Weighted clusters for the spin-1/2 Heisenberg model in a field on a bond-depleted square lattice, J = (0.5, 1, 0.5, 0.6), h = 0.8

Spins 1/2 sit on an infinite square lattice with 1/6 of its bonds removed. Its 2D cell has six sites (A1, A2, B1 to B4), and A2(1,0) is A2 shifted by (1,0) cells. Each cell's ten bonds form four symmetry classes:
class 1, J₁ = 0.5: A1–A2, A1–A2(1,0) (making chains)
class 2, J₂ = 1: B1–B2, B3–B4 (making dimers)
class 3, J₃ = 0.5: B1–B3, B2–B4 (making dimers)
class 4, J₄ = 0.6: A1–B2, A1–B3(1,1), A2–B1, A2–B4(0,1) (making three-site paths)
H = Σ J Sᵢ·Sⱼ − h Σ Sᶻᵢ counts each bond once, with h = 0.8 and ħ = 1. Bound the ground-state energy per site, e.

Bounds are rounded outwards (lower ones down, upper ones up), and the levels in the term-by-term sum down. Unless stated otherwise, gaps and percentages come from the printed numbers.

Let c₁, c₂, c₃, c₄ be the means of ⟨S·S⟩ over each class and m(A), m(B) those of ⟨Sᶻ⟩ over each letter's sites. Then e = (1/6)c₁ + (1/3)c₂ + (1/6)c₃ + 0.4 c₄ − (4/15)m(A) − (8/15)m(B). Let each bond take the field (4/11)|J| from an A site and (8/21)|J| from a B site. One bond splits by its total Sᶻ, with levels −0.375, 0.125, −5/88, 27/88 in class 1; −0.75, 0.25, −11/84, 53/84 in class 2; −0.375, 0.125, −11/168, 53/168 in class 3; −0.15 ± √(0.3² + (2/385)²), −113/1540, 115/308 in class 4. Term by term, e ≥ −(2/3) × 0.375 − (1/3) × 0.75 − (2/3) × 0.4501 > −0.8001.

Any state bounds e from above. These repeat a unit along the given cell vectors, perhaps with commuting or disjoint gates on top, so that interval arithmetic can evaluate them on the infinite lattice.
optimized unit | repeated by | e ≤
six unentangled spins | (1,0) (0,1) | −0.3417
six spins with 10 commuting gates exp(−iθSᶻSᶻ), one a bond, in local axes | (1,0) (0,1) | −0.4206
one 12-site cluster | (1,2) (1,0) | −0.4219
one 12-site cluster joined by two 4-site gates | (1,2) (1,0) | −0.4369

For Anderson's cluster bound, spread one cell's total couplings, 1 for c₁, 2 for c₂, 1 for c₃, 2.4 for c₄, −1.6 for m(A) and −3.2 for m(B), over the matching terms in a cluster, to make an operator W. Averaged over its symmetry copies, ⟨W⟩ = 6e in the ground state, so e ≥ λ/6 for its lowest eigenvalue λ. The weights can be tuned, and other terms added with weights that cancel over equivalent places, since neither changes that average. These are five of 38 clusters tried with tuned weights, each the best trade-off of bound and simplicity in its size range, except IV, picked as a weaker contrast:
I, B1 with its three neighbours and three further sites: B1, A2, B2, B3, A1, A1(−1,0), B4(0,1)
II, B1 with its three neighbours and five further sites: B1, A2, B2, B3, A1, B4, A1(−1,0), B4(0,1), B3(0,1)
III, a square with its six neighbours and two further sites: A1, A2, B1, B2, B3, B4, A1(−1,0), A2(1,0), B4(0,1), B3(1,1), B3(0,1), B4(1,1)
IV, an octagon with four of its twelve neighbours: A1, B2, B4, A2(0,−1), A1(0,−1), B3(1,0), B1(1,0), A2(1,0), B1, B3, B2(1,0), B4(1,0)
V, a square with its six neighbours and four further sites: A1, A2, B1, B2, B3, B4, A1(−1,0), A2(1,0), B4(0,1), B3(1,1), B3(0,1), B4(1,1), A2(0,−1), A1(−1,−1)

The table has certified lower bounds on e, with the number of free weights in brackets. The gap is from a row's best bound to the best trial state's energy, relative to that energy's magnitude, 0.4369.
cluster | sites | bonds by class | equal weights | tuned weights | added pair terms | added three-site terms | gap | seconds
I | 7 | 2+1+1+3 | −0.5846 | −0.4758 (8) | −0.4707 (20) | −0.4692 (46) | 7.4% | 0.9
II | 9 | 2+3+2+4 | −0.4909 | −0.4617 (14) | −0.4563 (46) | −0.4538 (157) | 3.9% | 9
III | 12 | 3+4+2+6 | −0.4823 | −0.4559 (9) | −0.4525 (29) | −0.4507 (100) | 3.2% | 33
IV | 12 | 2+4+4+4 | −0.5022 | −0.4828 (2) | −0.4816 (4) | −0.4815 (8) | 10% | 3
V | 14 | 4+4+2+8 | −0.4744 | −0.4514 (12) | −0.4484 (42) | not run | 2.6% | 29
On V, tuned weights close 61% of the gap from −0.4744 and added pair terms 8.0%. The 9 sites of II beat the 12 of IV by 0.0277.

Number the sites of V from 1 to 14. Each row's terms share its weight evenly.
for | terms | equal weight | mean in a ground state of that W | tuned weight
c₁ | 1–2 | 0.25 | −0.404 | 0.5
c₁ | 1–8, 2–7 | 0.5 | −0.221 | 0.47
c₁ | 13–14 | 0.25 | −0.130 | 0.03
c₂ | 3–4 | 0.5 | −0.372 | 1.15
c₂ | 5–6 | 0.5 | −0.385 | 0.62
c₂ | 9–11, 10–12 | 1 | −0.524 | 0.23
c₃ | 3–5, 4–6 | 1 | −0.385 | 1
c₄ | 1–4, 2–3 | 0.6 | −0.283 | 1.33
c₄ | 1–10, 2–9 | 0.6 | −0.237 | 0.6
c₄ | 5–14, 6–13 | 0.6 | −0.274 | 0.4
c₄ | 7–11, 8–12 | 0.6 | −0.352 | 0.07
m(A) | 1, 2 | −8/15 | 0.053 | −1.3
m(A) | 7, 8 | −8/15 | 0.296 | −0.18
m(A) | 13, 14 | −8/15 | 0.296 | −0.12
m(B) | 3, 4 | −0.8 | 0.102 | −1.83
m(B) | 5, 6 | −0.8 | 0.074 | −0.96
m(B) | 9, 10 | −0.8 | 0.180 | −0.29
m(B) | 11, 12 | −0.8 | −0.001 | −0.12
Equal weights let m(B) be −0.001 on site 11 but 0.180 on the equivalent site 9. Tuning gives these two terms the weights −0.060 and −0.15, and both means become 0.085 in a mixture of the tuned W's lowest states. For total Sᶻ = −1, 0, 1, 2, 3, W's lowest levels are −2.5400, −2.6683, −2.7086, −2.7074, −2.6723, and no other sector goes below the least of them. With these rounded weights, interval Cholesky factorization proves W ≥ −2.7086, so e ≥ −0.4515. The table's −0.4514 comes from a separate certificate, with the weights tuned to seven decimals.

That optimum still tells apart operators that the lattice makes equivalent. Added terms equalize the sets (a), (b) and (c) in turn, each the best of up to four tried, using eight of the 30 further free weights.
set | added terms | mean just before its turn | weight
(a) | SˣSˣ + SʸSʸ on 1–3, 2–4 | 0.175 | −0.172
(a) | SˣSˣ + SʸSʸ on 1–12, 2–11 | 0.172 | −0.221
(a) | SˣSˣ + SʸSʸ on 5–13, 6–14 | 0.194 | 0.006
(a) | SˣSˣ + SʸSʸ on 7–9, 8–10 | 0.211 | 0.387
(b) | Sᶻ₁Sᶻ₃, Sᶻ₂Sᶻ₄ | 0.033 | −0.04
(b) | Sᶻ₁Sᶻ₁₂, Sᶻ₂Sᶻ₁₁ | 0.029 | −0.167
(b) | Sᶻ₅Sᶻ₁₃, Sᶻ₆Sᶻ₁₄ | 0.030 | −0.034
(b) | Sᶻ₇Sᶻ₉, Sᶻ₈Sᶻ₁₀ | 0.052 | 0.241
(c) | SˣSˣ + SʸSʸ on 1–2 | −0.232 | −0.017
(c) | SˣSˣ + SʸSʸ on 1–8, 2–7 | −0.229 | 0.24
(c) | SˣSˣ + SʸSʸ on 13–14 | −0.246 | −0.223
The 18 earlier weights are now 0.491, 0.356, 0.153, 1.166, 0.647, 0.187, 1, 1.287, 0.551, 0.416, 0.146, −1.261, −0.185, −0.154, −1.782, −1.02, −0.269, −0.129. With this rounding, W ≥ −2.6960, so e ≥ −0.4494, a gain of 0.0021. With unrounded weights, the three steps bring 39%, 38% and 23% of the gain. The table's −0.4484 comes from a separate certificate, with all 42 free weights tuned to seven decimals.

The best lower bound is the table's entry for V with added pair terms, whose certificate isn't printed. So −0.4484 ≤ e ≤ −0.4369, which is 0.0952 to 0.1067 below the unentangled state's −0.3417. Diagonalizing 12 sites with periods (2,0) (1,1) gives an uncertified −0.4512, which the lower bound rules out for the infinite lattice.
uncertified mean | optimum of cluster V | best trial state | difference × coefficient in e
c₁ | −0.2664 | −0.2379 | 0.0048
c₂ | −0.4827 | −0.4785 | 0.0014
c₃ | −0.2532 | −0.2372 | 0.0027
c₄ | −0.2915 | −0.2716 | 0.0080
m(A) | 0.1514 | 0.1585 | −0.0019
m(B) | 0.0824 | 0.0888 | −0.0034
The last column adds up to 0.0116, which differs from cluster V's gap of 0.0115 owing to rounding.

Retuning cluster III, without added terms, at other values of h gives these bounds, beside some of its uncertified means:
h | e ≥ | m(A) | m(B)
0.2 | −0.4227 | 0.02 | 0.01
0.4 | −0.4277 | 0.06 | 0.03
0.6 | −0.4391 | 0.11 | 0.06
1 | −0.4807 | 0.19 | 0.13
1.2 | −0.5146 | 0.22 | 0.17
1.6 | −0.6100 | 0.30 | 0.27
Used as a trial state at another h, the original ground state has energy e + (−(1/3)m(A) − (2/3)m(B))(h − 0.8), which can't be below that row's bound. Since e ≤ −0.4369, h = 1.2 gives (1/3)m(A) + (2/3)m(B) ≤ (−0.5146 + 0.4369)/(−0.4) ≤ 0.195 and h = 0.2 gives (1/3)m(A) + (2/3)m(B) ≥ (−0.4227 + 0.4369)/0.6 ≥ 0.023.